9 repelling beads joined by 13 springs

Classical beads a to i move in three dimensions. Each of the springs ab, bc, bd, bg, cd, cf, ch, de, ef, eg, ei, fg, fh has the energy r²/2, and each of the 36 pairs of beads adds 1/r, r being their distance. Springs can cross. Enclose the lowest energy E₀.

Bounds are rounded outwards (lower ones down, upper ones up), the best c down, and energies in other dimensions up. Gaps come from the printed bounds.

For any w > 0, 1/r ≥ m(w) − wr²/2 with m = (3/2)w^(1/3), and equality at w = 1/r³. Giving each pair a weight w leaves Σ m(w) plus a quadratic form in the positions, with the matrix Ω = L − L(w), where L is the springs' graph Laplacian and L(w) that of the weights. So Ω ⪰ 0 proves E₀ ≥ Σ m(w).

Equal weights. The degrees are 1, 4, 4, 3, 4, 4, 3, 2, 1, and det(λ − L) = λ(λ⁴ − 13λ³ + 56λ² − 90λ + 39)(λ⁴ − 13λ³ + 56λ² − 90λ + 45). Its lowest nonzero root, 0.67418, must cover the eigenvalue 9w of L(w), so w = 0.0749 (rounded down) and E₀ ≥ 22.76.

Paths. There are 13, 16, 6, 1 pairs at graph distances D = 1, 2, 3, 4. Try w = c/D³. By Cauchy–Schwarz a pair's r² is at most D times the sum of r² along a shortest path, so it loads each spring there by c/D², shared equally among such paths. The loads, divided by c, are
ab ei: 1 + 3/4 + 3/9 + 1/16 = 2.1458
bg de: 1 + 3/4 + (3/2)/9 + (1/2)/16 = 1.9479
bc ef: 1 + 3/4 + (3/2)/9 = 1.9167
bd eg: 1 + 2/4 + 1/9 + (1/2)/16 = 1.6424
cf ch fh: 1 + 2/4 + 1/9 = 1.6111
cd fg: 1 + 2/4 + (1/2)/9 = 1.5556
Loads up to 1 keep Ω ⪰ 0, so c ≈ 0.4660. The unrounded c gives m ≈ 1.1629, 0.5815, 0.3876, 0.2907 and E₀ ≥ 27.03. Testing Ω directly allows c = 0.5574, for 28.70.

Free weights. E is convex in the Gram matrix of the beads, so its minimum in 8 dimensions is easy to find, and its unrounded distances give the best w, here rounded down.
pairs | D | r | w | m
ab ei | 1 | 1.336 | 0.419 | 1.1224
bc ef | 1 | 1.281 | 0.475 | 1.1704
bd eg | 1 | 1.169 | 0.625 | 1.2825
bg de | 1 | 1.361 | 0.396 | 1.1015
cd fg | 1 | 1.183 | 0.604 | 1.2680
cf | 1 | 1.137 | 0.681 | 1.3197
ch fh | 1 | 1.184 | 0.602 | 1.2666
ac fi | 2 | 2.465 | 0.0667 | 0.6083
ad gi | 2 | 2.353 | 0.0767 | 0.6373
ag di | 2 | 2.520 | 0.0624 | 0.5950
be | 2 | 2.057 | 0.114 | 0.7273
bf ce | 2 | 1.890 | 0.148 | 0.7934
bh eh | 2 | 2.380 | 0.0742 | 0.6303
cg df | 2 | 1.600 | 0.244 | 0.9373
dg | 2 | 1.481 | 0.307 | 1.0119
dh gh | 2 | 2.218 | 0.0915 | 0.6759
ae bi | 3 | 3.316 | 0.0274 | 0.4522
af ci | 3 | 3.189 | 0.0308 | 0.4702
ah hi | 3 | 3.514 | 0.023 | 0.4266
ai | 4 | 4.479 | 0.0111 | 0.3346
Ω has the diagonal 0.283, 1.721, 1.149, 0.593, 1.721, 1.149, 0.593, 0.419, 0.283, and exact elimination finds only the positive pivots 0.283, 0.528, 0.848, 0.09, 0.204, 0.275, 0.002, 0.0005. So E₀ ≥ 30.269. Weights of 14 digits (<0.01 s) give 30.280159, and with the best of 150 descents in 3D,
30.280159 ≤ E₀ ≤ 30.280160.

Relative to the upper bound, the gap is 25% with equal weights, 11% with paths, 5.2% with the best c and under 0.0001% with free weights. The relaxed optimum spans 3 dimensions (numerically), with Σx² = 12.6, 6.45, 1.29 along its principal axes. The best energies found in 1D (37.5589) and in 2D (30.9653) obey the same bound.